From DG towards DQG, one inequality at a time: SiO₂⁺ with O1–Si–O2 at 105°, (7e, 6o)

The model geometry is linear, with these bond lengths in Å: each Si–O 1.56. From there the angle O1–Si–O2 is set to 105°. H is the Coulomb Hamiltonian of 7 electrons in the 6 natural orbitals of a ²B₂ CASSCF/cc-pVDZ solution, with 11 inner orbitals (6 a₁, 1 b₁, 4 b₂) kept full. This finite model is defined by its integrals in double precision, and its lower bounds say nothing about the continuum.

Orbitals (C2v labels; main atomic weights):
1 (b₁): π(Si–O); O 2p 81%, Si 3p 18%
2 (a₂): nonbonding π; O 2p 99%
3 (a₁): in-plane π(Si–O); O 2p 52%, Si 3p 25%
4 (b₂): nonbonding; O 2p 97%
5 (a₁): in-plane π*(Si–O); O 2p 51%, Si 3s 24%
6 (b₁): π*(Si–O); Si 3p 73%, O 2p 17%, non-valence 10%

The determinant Φ with occupations |222100⟩ and unpaired spins up lies at −438.1073 hartree. E is H's lowest doublet eigenvalue, in millihartree (mEh) from there, and −E will be called the correlation energy. Starting from the DG lower bound, how much does each short violated inequality of type Q buy?

Energy bounds are rounded outwards (lower ones down, upper ones up). The gaps and percentages that follow come from the printed numbers.

⟨H⟩ is linear in the one- and two-electron density matrices (the moments), so its minimum under conditions that every state obeys is a lower bound, here certified in interval arithmetic. The minimizing moments are called the optimum. With annihilators a, occupations n = a†a and their total N, ⟨B†B⟩ ≥ 0 for any linear combination B of monomials aa (D), a†a† (Q) or a†a (G). With S_z = S = 1/2, the sum rules are ⟨X(N↑ − 4)⟩ = ⟨X(N↓ − 3)⟩ = ⟨XS₊⟩ = 0 for X = 1 or a†a.

Full CI (51 ²B₂ functions) gives a state Ψ with the leading weights |222100⟩ 0.728, |221110⟩ 0.155, |220120⟩ 0.095, |121111⟩ 0.0059, |211201⟩ 0.0048, |202102⟩ 0.0027 and occupations 1.986, 1.983, 1.639, 1.005, 0.357, 0.029. Another doublet lies only about 28 mEh higher, so an optimum may resemble a mixture of states more than Ψ. Ψ proves E ≤ −155.62 and is numerically exact, so a lower bound's gap to that is its own slack. DG gives E ≥ −196.0, a gap of 26% of the correlation energy, and DQG gives E ≥ −172.11 (11%, in 0.2 s). Each step below finds a few monomials that expose a violation in the last optimum, imposes the condition on all their combinations (a small block of its matrix), and minimizes again. Progress is given as a share of the way from DG to DQG. Moments are uncertified, and those of the DG optimum include the occupations 1.779, 1.540, 1.691, 1.262, 0.681, 0.048.

Step 1. The optimum violates Q on orbitals 1 [π(Si–O)] and 2 [nonbonding π]. For B = a†₁↑a†₂↓, B†B = (1−n₁↑)(1−n₂↓) = 1 − n₁↑ − n₂↓ + n₁↑n₂↓ has the rounded mean 0.000 in Ψ, but −0.075 in that optimum. Then E ≥ −193.9, up by 2.1, and 8.8% of the way.

Step 2. The optimum violates Q on orbitals 1 [π(Si–O)] and 2 [nonbonding π]. Take B₁ = a†₁↑a†₁↓ and B₂ = a†₂↑a†₂↓.
rounded mean of | Ψ | after step 1
B₁†B₁ = (1−n₁↑)(1−n₁↓) = 1 − n₁↑ − n₁↓ + n₁↑n₁↓ | 0.003 | 0.061
B₂†B₂ = (1−n₂↑)(1−n₂↓) = 1 − n₂↑ − n₂↓ + n₂↑n₂↓ | 0.004 | 0.027
B₁†B₂ = a₁↓a₁↑a†₂↑a†₂↓ = a†₂↑a†₂↓a₁↓a₁↑ | 0.004 | −0.123
For B = B₁ + B₂, the last column gives ⟨B†B⟩ = 0.061 + 0.027 − 2×0.123 = −0.158, against 0.015 in Ψ. Then E ≥ −190.9, up by 3.0, and 21% of the way.

Step 3. The optimum violates Q on orbitals 2 [nonbonding π], 3 [in-plane π(Si–O)] and 5 [in-plane π*(Si–O)]. Take B₁ = a†₂↑a†₂↓ and B₂ = a†₃↓a†₅↑.
rounded mean of | Ψ | after step 2
B₁†B₁ = (1−n₂↑)(1−n₂↓) = 1 − n₂↑ − n₂↓ + n₂↑n₂↓ | 0.004 | 0.042
B₂†B₂ = (1−n₃↓)(1−n₅↑) = 1 − n₃↓ − n₅↑ + n₃↓n₅↑ | 0.035 | −0.004
B₁†B₂ = a₂↓a₂↑a†₃↓a†₅↑ = a†₃↓a†₅↑a₂↓a₂↑ | −0.002 | −0.101
The last column's −0.004 for B₂ is already impossible, and the cross term makes it worse. For B = B₁ + B₂, ⟨B†B⟩ = 0.042 − 0.004 − 2×0.101 = −0.164, against 0.035 in Ψ. Then E ≥ −190.4, up by 0.5, and 23% of the way.

Step 4. The optimum violates Q on orbitals 3 [in-plane π(Si–O)], 4 [nonbonding] and 5 [in-plane π*(Si–O)]. Take B₁ = a†₄↓a†₅↑ and B₂ = a†₃↓a†₄↑.
rounded mean of | Ψ | after step 3
B₁†B₁ = (1−n₄↓)(1−n₅↑) = 1 − n₄↓ − n₅↑ + n₄↓n₅↑ | 0.764 | 0.422
B₂†B₂ = (1−n₃↓)(1−n₄↑) = 1 − n₃↓ − n₄↑ + n₃↓n₄↑ | 0.104 | 0.036
B₁†B₂ = a₅↑a₄↓a†₃↓a†₄↑ = a†₃↓a†₄↑a₅↑a₄↓ | 0.276 | 0.212
In the last column the cross term's size exceeds the Cauchy–Schwarz limit √(0.422×0.036) = 0.123. For B = B₁ − 2B₂, ⟨B†B⟩ = 0.422 + 4×0.036 − 4×0.212 = −0.282, against 0.076 in Ψ. Then E ≥ −190.1, up by 0.3, and 25% of the way.

Step 5. The optimum violates Q on orbitals 1 [π(Si–O)] and 2 [nonbonding π]. For B = a†₁↓a†₂↑, B†B = (1−n₁↓)(1−n₂↑) = 1 − n₁↓ − n₂↑ + n₁↓n₂↑ has the rounded mean 0.000 in Ψ, but −0.041 in that optimum. Then E ≥ −189.6, up by 0.5, and 27% of the way.

Step 6. The optimum violates Q on orbitals 2 [nonbonding π] and 4 [nonbonding]. Take B₁ = a†₂↑a†₂↓ and B₂ = a†₄↑a†₄↓.
rounded mean of | Ψ | after step 5
B₁†B₁ = (1−n₂↑)(1−n₂↓) = 1 − n₂↑ − n₂↓ + n₂↑n₂↓ | 0.004 | 0.034
B₂†B₂ = (1−n₄↑)(1−n₄↓) = 1 − n₄↑ − n₄↓ + n₄↑n₄↓ | 0.002 | 0.028
B₁†B₂ = a₂↓a₂↑a†₄↑a†₄↓ = a†₄↑a†₄↓a₂↓a₂↑ | 0.000 | −0.084
In the last column the cross term's size exceeds the Cauchy–Schwarz limit √(0.034×0.028) = 0.031. For B = B₁ + B₂, ⟨B†B⟩ = 0.034 + 0.028 − 2×0.084 = −0.106, against 0.006 in Ψ. Then E ≥ −189.1, up by 0.5, and 29% of the way.

Step 7. The optimum violates Q on orbitals 1 [π(Si–O)] and 2 [nonbonding π]. Take B₁ = a†₁↓a†₂↑ and B₂ = a†₁↑a†₂↓.
rounded mean of | Ψ | after step 6
B₁†B₁ = (1−n₁↓)(1−n₂↑) = 1 − n₁↓ − n₂↑ + n₁↓n₂↑ | 0.000 | 0.000
B₂†B₂ = (1−n₁↑)(1−n₂↓) = 1 − n₁↑ − n₂↓ + n₁↑n₂↓ | 0.000 | 0.000
B₁†B₂ = a₂↑a₁↓a†₁↑a†₂↓ = a†₁↑a†₂↓a₂↑a₁↓ | 0.000 | 0.035
In the last column B₁ has a mean square of about zero, which by Cauchy–Schwarz leaves no room for such a cross term. For B = B₁ − B₂, ⟨B†B⟩ = 0.000 + 0.000 − 2×0.035 = −0.070, against 0.000 in Ψ. Then E ≥ −188.1, up by 1.0, and 33% of the way.

Step 8. The optimum violates Q on orbitals 1 [π(Si–O)], 2 [nonbonding π], 4 [nonbonding] and 5 [in-plane π*(Si–O)]. Take B₁ = a†₄↓a†₅↑ and B₂ = a†₁↓a†₂↑.
rounded mean of | Ψ | after step 7
B₁†B₁ = (1−n₄↓)(1−n₅↑) = 1 − n₄↓ − n₅↑ + n₄↓n₅↑ | 0.764 | 0.459
B₂†B₂ = (1−n₁↓)(1−n₂↑) = 1 − n₁↓ − n₂↑ + n₁↓n₂↑ | 0.000 | 0.000
B₁†B₂ = a₅↑a₄↓a†₁↓a†₂↑ = a†₁↓a†₂↑a₅↑a₄↓ | −0.011 | −0.116
For B = B₁ + 3B₂, the last column gives ⟨B†B⟩ = 0.459 + 9×0.000 − 6×0.116 = −0.237, against 0.698 in Ψ. Then E ≥ −187.8, up by 0.3, and 34% of the way.

Step 9. The optimum violates Q on orbitals 1 [π(Si–O)], 2 [nonbonding π], 3 [in-plane π(Si–O)] and 4 [nonbonding]. Take B₁ = a†₂↓a†₄↑ and B₂ = a†₁↓a†₃↑.
rounded mean of | Ψ | after step 8
B₁†B₁ = (1−n₂↓)(1−n₄↑) = 1 − n₂↓ − n₄↑ + n₂↓n₄↑ | 0.002 | 0.034
B₂†B₂ = (1−n₁↓)(1−n₃↑) = 1 − n₁↓ − n₃↑ + n₁↓n₃↑ | 0.003 | 0.020
B₁†B₂ = a₄↑a₂↓a†₁↓a†₃↑ = a†₁↓a†₃↑a₄↑a₂↓ | −0.002 | 0.056
In the last column the cross term's size exceeds the Cauchy–Schwarz limit √(0.034×0.020) = 0.026. For B = B₁ − B₂, ⟨B†B⟩ = 0.034 + 0.020 − 2×0.056 = −0.058, against 0.009 in Ψ. Then E ≥ −187.7, up by 0.1, and 35% of the way.

Step 10. The optimum violates Q on orbitals 1 [π(Si–O)], 2 [nonbonding π], 3 [in-plane π(Si–O)], 4 [nonbonding] and 5 [in-plane π*(Si–O)]. Take B₁ = a†₄↓a†₅↑, B₂ = a†₃↓a†₄↑ and B₃ = a†₁↓a†₂↑.
rounded mean of | Ψ | after step 9
B₁†B₁ = (1−n₄↓)(1−n₅↑) = 1 − n₄↓ − n₅↑ + n₄↓n₅↑ | 0.764 | 0.482
B₂†B₂ = (1−n₃↓)(1−n₄↑) = 1 − n₃↓ − n₄↑ + n₃↓n₄↑ | 0.104 | 0.068
B₃†B₃ = (1−n₁↓)(1−n₂↑) = 1 − n₁↓ − n₂↑ + n₁↓n₂↑ | 0.000 | 0.008
B₁†B₂ = a₅↑a₄↓a†₃↓a†₄↑ = a†₃↓a†₄↑a₅↑a₄↓ | 0.276 | 0.181
B₁†B₃ = a₅↑a₄↓a†₁↓a†₂↑ = a†₁↓a†₂↑a₅↑a₄↓ | −0.011 | −0.061
B₂†B₃ = a₄↑a₃↓a†₁↓a†₂↑ = a†₁↓a†₂↑a₄↑a₃↓ | −0.004 | 0.037
For B = B₁ − 2B₂ + 2B₃, the last column gives ⟨B†B⟩ = 0.482 + 4×0.068 + 4×0.008 − 4×0.181 − 4×0.061 − 8×0.037 = −0.478, against 0.064 in Ψ. Then E ≥ −187.3, up by 0.4, and 36% of the way.

Some later steps, taken in the same way:
step | type | the block's lowest eigenvalue | E ≥ | of the way | gap over −E
15 | Q | −0.048 | −185.9 | 42% | 19%
20 | Q | −0.033 | −183.6 | 52% | 18%
30 | Q | −0.013 | −180.7 | 64% | 16%
40 | Q | −0.0053 | −180.0 | 67% | 16%

At step 10, withdrawing the block of step 1, 2, 3, 4, 5, 6, 7, 8, 9 or 10 would cost under 0.1, 2.6, 0.3, under 0.1, under 0.1, 0.3, 0.9, under 0.1, 0.1 or 0.4 mEh. After step 40, the whole matrix still has an eigenvalue of −0.048 in Q.